Testing a bound from the variance for a quadratic-plus-quartic potential on the line

A particle on the line has H = −d²/dx² + V with V = 2x⁴ + x²/4 (ħ²/2m = 1). E₀ is its lowest energy among odd states. Writing ψ = xf(|x|) makes f a radial function in 3 dimensions, with ∇²f = f″ + 2f′/x and weight x². Below, x stands for |x|. The state f = (1 − 3x²)φ with φ = e^(−5x²/4) has mean energy η and variance σ². Let C = η − σ. Prove or refute the claim E₀ ≥ C.

Bounds are rounded outwards (lower ones down, upper ones up), energy variances are rounded up, and in the proof C is rounded towards E₀. Gaps and percentages come from the rounded numbers as printed.

For f = (1 − 3x²)φ with φ = e^(−5x²/4), (H − 12)f = (−6x⁶ + 20x⁴ − 45x²/2 + 27/2)φ. Averaging over the normalized φ², ⟨xⁿ⁺²⟩/⟨xⁿ⟩ = (n + 3)/5, so ⟨x²⟩ = 3/5, ⟨x⁴⟩ = 3/5, ⟨x⁶⟩ = 21/25, ⟨x⁸⟩ = 189/125, ⟨x¹⁰⟩ = 2079/625 and ⟨x¹²⟩ = 27027/3125. Then
  ‖f‖² = ⟨9x⁴ − 6x² + 1⟩ = 27/5 − 18/5 + 1 = 14/5
  (f, (H − 12)f) = ⟨18x⁸ − 66x⁶ + 175x⁴/2 − 63x² + 27/2⟩ = 3402/125 − 1386/25 + 105/2 − 189/5 + 27/2 = −3/125
  ‖(H − 12)f‖² = ⟨36x¹² − 240x¹⁰ + 670x⁸ − 1062x⁶ + 4185x⁴/4 − 1215x²/2 + 729/4⟩ = 972972/3125 − 99792/125 + 25326/25 − 22302/25 + 2511/4 − 729/2 + 729/4 = 496719/6250
so η = 12 + (−3/125)/(14/5) = 4197/350 and σ² = (496719/6250)/(14/5) − (3/350)² < 28.4. Exactly, σ² = 869256/30625, so C = 4197/350 − √(869256/30625) > 6.66. Some point of the spectrum lies within σ of η, but it need not be the lowest.

The state f = e^(−ax²/2) has ⟨xⁿ⁺²⟩/⟨xⁿ⟩ = (n + 3)/(2a), and kinetic energy 3a/2. So ⟨H⟩ = 3a/2 + 15/(2a²) + 3/(8a), which has a minimum near a = 2.19, and a = 2 gives E₀ ≤ 3 + 15/8 + 3/16 = 81/16 < 5.07. That is less than C, so the claim is false.

A valid lower bound. For real W(x), integrating ‖f′ + Wf‖² by parts gives H = A†A + U, with A = d/dx + W and U = V + div W − W², where div W = W′ + 2W/x (it is enough to treat f that vanish near x = 0). As A†A ≥ 0, E₀ ≥ inf U, and a number lies under U if the difference can be written with no negative term. With W = bx² + ax, U = (2 − b²)x⁴ − 2abx³ + (1/4 − a²)x² + 4bx + 3a, and inf U is largest near a = 1.56 and b = 0.485. For W = 11x²/20 + 31x/20,
  div W = 11x/5 + 93/20 and W² = 121x⁴/400 + 341x³/200 + 961x²/400
  U = 679x⁴/400 − 341x³/200 − 861x²/400 + 11x/5 + 93/20
  U − 93/20 = (679/400)x²(x − 1)² + (539/320)x(x − 8/7)² + 9x³/1600 ≥ 0
so E₀ ≥ 93/20 = 4.65.

So 4.65 ≤ E₀ ≤ 5.07, a gap of 8.5% of the height above the bottom of the well. Numerically (uncertified) E₀ ≈ 4.964. On the same scale the lower bound misses it by 6.3%, and the upper by 2.1%. C ≈ 6.664 lies above the numerical E₀ by 34% of that scale. The next level in this sector is near 15.0, against η ≈ 12.0.